Lattice gas on the square-octagon lattice, with a hard core, V₂, V₃, V₄ and V₅

The infinite square-octagon lattice consists of the integer points (x, y) with exactly one coordinate divisible by 3, with metric R² = x² + y². Each site has an occupation n = 0 or 1, and H = Σ V nᵢnⱼ, counting each pair once, with couplings labelled by symmetry class. No two particles may form a pair of class 1.

class | R² | example | pairs per site
1 | 1 | (1,0) to (2,0) | 1/2
2 | 2 | (1,0) to (0,1) | 1
3 | 4 | (−1,0) to (1,0) | 1/2
4 | 5 | (2,0) to (0,1) | 2
5 | 8 | (2,0) to (0,2) | 1

Bound the least energy per site E₀ at each density θ from 0 to close packing, for (V₂, V₃, V₄, V₅) = (6, 3, 1, −1), (12, −2, 5, −3), (8, −4, 2, 1) and (8, 3, 3, −4).

With spatial averages θ = ⟨n⟩ and P = ⟨nᵢnⱼ⟩, the energy per site is E = V₂P₂ + (1/2)V₃P₃ + 2V₄P₄ + V₅P₅. An inequality that holds in every state of a small cluster can be averaged over all the cluster's symmetry images. That makes it a linear constraint on these moments in any configuration, periodic or not. Below, a, b, c, … are the values on a cluster's sites, in order, and brackets give the classes of their pairs. Coexisting domains of two structures attain the chord between their points (θ, E). Kanamori's method proves a chord to be E₀ by writing E minus the chord as a sum of nonnegative terms.

For (6, 3, 1, −1), E = 6P₂ + (3/2)P₃ + 2P₄ − P₅. A search of periodic cells suggests these structures, with moments (θ, P₂, P₃, P₄, P₅):
I: the empty lattice; (0, 0, 0, 0, 0); E = 0
II: particles only at (4,0), (0,1), (2,3), (0,5), with periods (6,−3), (3,6) (20-site cell); (1/5, 0, 0, 0, 1/5); E = −1/5
III: particles only where 2x + 3y ≡ 0, 2, 10 mod 12 (16-site cell); (1/4, 0, 1/8, 0, 1/4); E = −1/16
IV: particles only where 2x + 3y ≡ 0, 2 mod 6 (8-site cell); (3/8, 0, 1/4, 1/8, 1/4); E = 3/8
V: particles only where x − y ≡ 2 mod 3 (4-site cell); (1/2, 1/4, 0, 1/4, 1/4); E = 7/4

On the triangle a (1,0), b (2,0), c (0,2) [ab excluded; ac in class 4; bc in 5], the integer N = a+b−c has ⟨N⟩ = θ and ⟨N²⟩ = 3θ − 2P₄ − 2P₅, so N(N−1) ≥ 0 gives L₁ = θ − P₄ − P₅ ≥ 0.
Chord I–II is exact, as E + θ = L₁ + 6P₂ + (3/2)P₃ + 3P₄ ≥ 0.
On the 6-site cluster a (0,−1), b (−1,0), c (1,0), d (2,0), e (0,1), f (0,2), add these lines, whose means follow the arrows:
  −(a + b + c + e) → −4θ
  ab + ac + be + ce → 4P₂
  ae + bc → 2P₃
  ad + bf → 2P₄
  −df → −P₅
Over 36 allowed states the least sum is −1, so L₂ = 1 − 4θ + 4P₂ + 2P₃ + 2P₄ − P₅ ≥ 0.
Chord II–III is exact, as E − ((11/4)θ − 3/4) = (1/4)L₁ + (3/4)L₂ + 3P₂ + (3/4)P₄ ≥ 0.
On a (1,0), b (2,0), c (0,1), d (3,1), e (0,2), f (3,2), add:
  −(a + b + c + d) → −4θ
  ac + bd → 2P₂
  ad + ae + bc + bf → 4P₄
  cd − ef → 0, in a further class 6′, with R² = 9
Over 27 allowed states the least sum is −1, so L₃ = 1 − 4θ + 2P₂ + 4P₄ ≥ 0.
Chord III–IV is exact, as E − ((7/2)θ − 15/16) = (1/4)L₁ + (3/4)L₂ + (3/16)L₃ + (21/8)P₂ ≥ 0.
On (1,0), (2,0), (0,1) [ab excluded; ac in 2; bc in 4], (a+b+c−1)(a+b+c−2) ≥ 0 gives L₄ = 1 − 3θ + P₂ + P₄ ≥ 0.
On the square a (0,−1), b (−1,0), c (1,0), d (0,1) [ab, ac, bd, cd in 2; ad, bc in 3], N = a+b+c+d has ⟨N⟩ = 4θ and ⟨N²⟩ = 4θ + 8P₂ + 4P₃, so (N−1)(N−2) ≥ 0 gives L₅ = 1 − 4θ + 4P₂ + 2P₃ ≥ 0.
Chord IV–V is exact, as E − (11θ − 15/4) = L₁ + 3L₄ + (3/4)L₅ ≥ 0.
On (1,0), (2,0) [excluded], L₆ = ⟨(1−a)(1−b)⟩ = 1 − 2θ ≥ 0.
Also 1/2 − θ = (1/2)L₆, so V is close-packed.

So at chemical potential μ the ground state has θ = 1/5 for −1 < μ < 11/4, θ = 1/4 for 11/4 < μ < 7/2 and θ = 3/8 for 7/2 < μ < 11. A linear program at fixed θ also bounds E₀, starting from the range that the one-site moment leaves each term alone (Fréchet's inequalities). The table gives its bound at the θ of II, III, IV and V as larger clusters are admitted, and the worst gap there, relative to |E| = 7/4 of V.

θ | 1/5 | 1/4 | 3/8 | 1/2 | gap
each term alone (Fréchet) | −1/5 | −1/4 | −3/8 | −1/2 | 129%
plus L on ≤ 2 sites | −1/5 | −1/4 | −3/8 | −1/2 | 129%
plus L on ≤ 3 sites | −1/5 | −1/4 | 0 | 1 | 43%
plus L on ≤ 4 sites | −1/5 | −1/4 | 3/8 | 7/4 | 11%
plus L on ≤ 6 sites | −1/5 | −1/16 | 3/8 | 7/4 | 0

For (12, −2, 5, −3), E = 12P₂ − P₃ + 10P₄ − 3P₅. The candidates are:
I: θ = 0, E = 0
VI: particles only at (0,−1), (0,1), (2,3), (4,3), with periods (6,0), (0,6) (16-site cell); (1/4, 0, 1/4, 0, 1/4); E = −1
VII: particles only at (0,−1), (3,−1), (0,1), (3,1), (−1,3), (1,3), with periods (6,0), (0,6) (16-site cell); (3/8, 0, 3/8, 1/8, 1/4); E = 1/8
VIII: particles only where x + y ≡ 0 mod 2 (8-site cell); (1/2, 1/2, 1/2, 0, 1/2); E = 4

On (−1,0), (1,0) [in class 3], L₇ = ⟨a(1−b)⟩ = θ − P₃ ≥ 0.
Chord I–VI is exact, as E + 4θ = 3L₁ + L₇ + 12P₂ + 13P₄ ≥ 0.
Chord VI–VII is exact, as E − (9θ − 13/4) = 3L₁ + (13/4)L₃ + L₇ + (11/2)P₂ ≥ 0.
Chord VII–VIII is exact, as E − (31θ − 23/2) = 3L₁ + (1/2)L₃ + 11L₄ + L₇ ≥ 0.
So θ = 1/4 for −4 < μ < 9 and θ = 3/8 for 9 < μ < 31. At θ = 1/2 the linear program's bound, with Fréchet's inequalities always kept, drops from 4 to 3 without L₁ and 5/4 without L₄. No other single L matters there.

For (8, −4, 2, 1), E = 8P₂ − 2P₃ + 4P₄ + P₅. The candidates are:
I: θ = 0, E = 0
IX: particles only where 3x + y ≡ 1, 5 mod 6 (8-site cell); (1/4, 0, 1/4, 0, 0); E = −1/2
VII: θ = 3/8, E = 0
X: particles only where 3x + y ≡ 0, 1, 5 mod 6 (8-site cell); (1/2, 0, 1/2, 1/2, 0); E = 1

Chord I–IX is exact, as E + 2θ = 2L₇ + 8P₂ + 4P₄ + P₅ ≥ 0.
On a (1,0), b (2,0), c (0,1), d (0,2) [ab, cd excluded; ac in 2; ad, bc in 4; bd in 5], N = a+b+c+d has ⟨N⟩ = 4θ and ⟨N²⟩ = 4θ + 2P₂ + 4P₄ + 2P₅, so (N−1)(N−2) ≥ 0 gives L₈ = 1 − 4θ + P₂ + 2P₄ + P₅ ≥ 0.
Chord IX–VII is exact, as E − (4θ − 3/2) = (1/2)L₃ + 2L₇ + L₈ + 6P₂ ≥ 0.
Chord VII–X is exact, as E − (8θ − 3) = 2L₁ + 2L₇ + 3L₈ + 5P₂ ≥ 0.
So θ = 1/4 for −2 < μ < 4 and θ = 3/8 for 4 < μ < 8.

For (8, 3, 3, −4), E = 8P₂ + (3/2)P₃ + 6P₄ − 4P₅. The candidates are:
I: θ = 0, E = 0
II: θ = 1/5, E = −4/5
III: θ = 1/4, E = −13/16
IV: θ = 3/8, E = 1/8
XI: particles only at (2,−6), (3,−5), (0,−4), (−1,−3), (1,−3), (5,−3), (−3,−1), (3,−1), (−4,0), (−1,0), (1,0), (4,0), (0,1), (−3,2), (3,2), (6,2), (−2,3), (2,3), (−3,4), (3,4), (6,4), (0,5), (−1,6), (1,6), (4,6), (3,7), (1,9), (0,10), with periods (12,0), (6,12) (64-site cell); (7/16, 1/4, 7/32, 1/16, 3/8); E = 77/64
XII: particles only at (−1,−3), (1,−3), (4,−3), (3,−2), (−3,−1), (−1,0), (1,0), (5,0), (0,1), (−3,2), (3,2), (−2,3), (2,3), (−3,4), (3,4), (0,5), with periods (9,0), (0,9) (36-site cell); (4/9, 5/18, 2/9, 1/18, 7/18); E = 4/3
V: θ = 1/2, E = 5/2

Chord I–II is exact, as E + 4θ = 4L₁ + 8P₂ + (3/2)P₃ + 10P₄ ≥ 0.
Chord II–III is exact, as E − (−(1/4)θ − 3/4) = (13/4)L₁ + (3/4)L₂ + 5P₂ + (31/4)P₄ ≥ 0.
Chord III–IV is exact, as E − ((15/2)θ − 43/16) = (13/4)L₁ + (3/4)L₂ + (31/16)L₃ + (9/8)P₂ ≥ 0.
On a (0,−2), b (3,−2), c (0,−1), d (3,−1), e (−2,0), f (−1,0), g (1,0), k (2,0), l (4,0), m (0,1), o (3,1), p (0,2), r (3,2), s (−2,3), t (−1,3), u (1,3), v (2,3), w (0,4), add:
  −(g + m) − 3(c + f + k + p + r + v) − 4(b + d + l + o + s + t + u + w) → −52θ
  3(dk + pt) + 2(cf + dl + ko + lo + pu + rv + tw + uw) + cg + fm → 24P₂
  2(kl + pw) + cm + do + fg + tu → 8P₃
  3(bk + ps) + 2(af + bl + ce + lr + sw + vw) + ag + em + kr + ov + pv + ru → 24P₄
  −(gr + mv) − 2(ak + ep) → −6P₅
  bo + su − (cp + fk) → 0, in a further class 6, with R² = 9
  cd + ft − (ab + es) → 0, in class 6′
  bc + fs − (ad + et) → 0, in a further class 7, with R² = 10
Over 26,244 allowed states the least sum is −16, so L₉ = 8 − 26θ + 12P₂ + 4P₃ + 12P₄ − 3P₅ ≥ 0.
On a cluster of 18 sites, optimized weights (not listed), checked on all 26,244 allowed states, give L₁₀ = 43 − 140θ + 60P₂ + 19P₃ + 66P₄ − 13P₅ ≥ 0.
Chord IV–XI is not proved: E − ((69/4)θ − 2239/352) = (521/176)L₁ + (97/352)L₃ + (483/176)L₄ + (9/176)L₉ + (3/44)L₁₀ ≥ 0 falls 3/176 short, at moments (35/88, 1/11, 5/22, 9/88, 13/44) for which no structure was found.
On a (0,−1), b (−2,0), c (−1,0), d (1,0), e (2,0), f (0,1), g (0,2), add:
  −(b + e + g) − 2(a + c + d + f) → −11θ
  ac + ad + cf + df → 4P₂
  af + cd → 2P₃
  ab + ae + bf + cg + dg + ef → 6P₄
Over 54 allowed states the least sum is −3, so L₁₁ = 3 − 11θ + 4P₂ + 2P₃ + 6P₄ ≥ 0.
Chord XI–XII is exact, as E − ((75/4)θ − 7) = 4L₁ + (1/4)L₃ + (9/2)L₄ + (3/4)L₁₁ ≥ 0.
On (−1,0), (1,0), (0,2) [ab in 3; ac, bc in 4], (a+b+c−1)(a+b+c−2) ≥ 0 gives L₁₂ = 1 − 3θ + P₃ + 2P₄ ≥ 0.
Chord XII–V is exact, as E − (21θ − 8) = 4L₁ + 6L₄ + (1/2)L₁₁ + (1/2)L₁₂ ≥ 0.
So θ = 1/5 for −4 < μ < −1/4, θ = 1/4 for −1/4 < μ < 15/2 and θ = 4/9 for 75/4 < μ < 21. This leaves out the structures next to an unproved chord. At θ = 1/2 the linear program's bound drops from 5/2 to 25/16 without L₁ and 19/8 without L₁₂. No other single L matters there.

The searches whose results were kept took 4 s.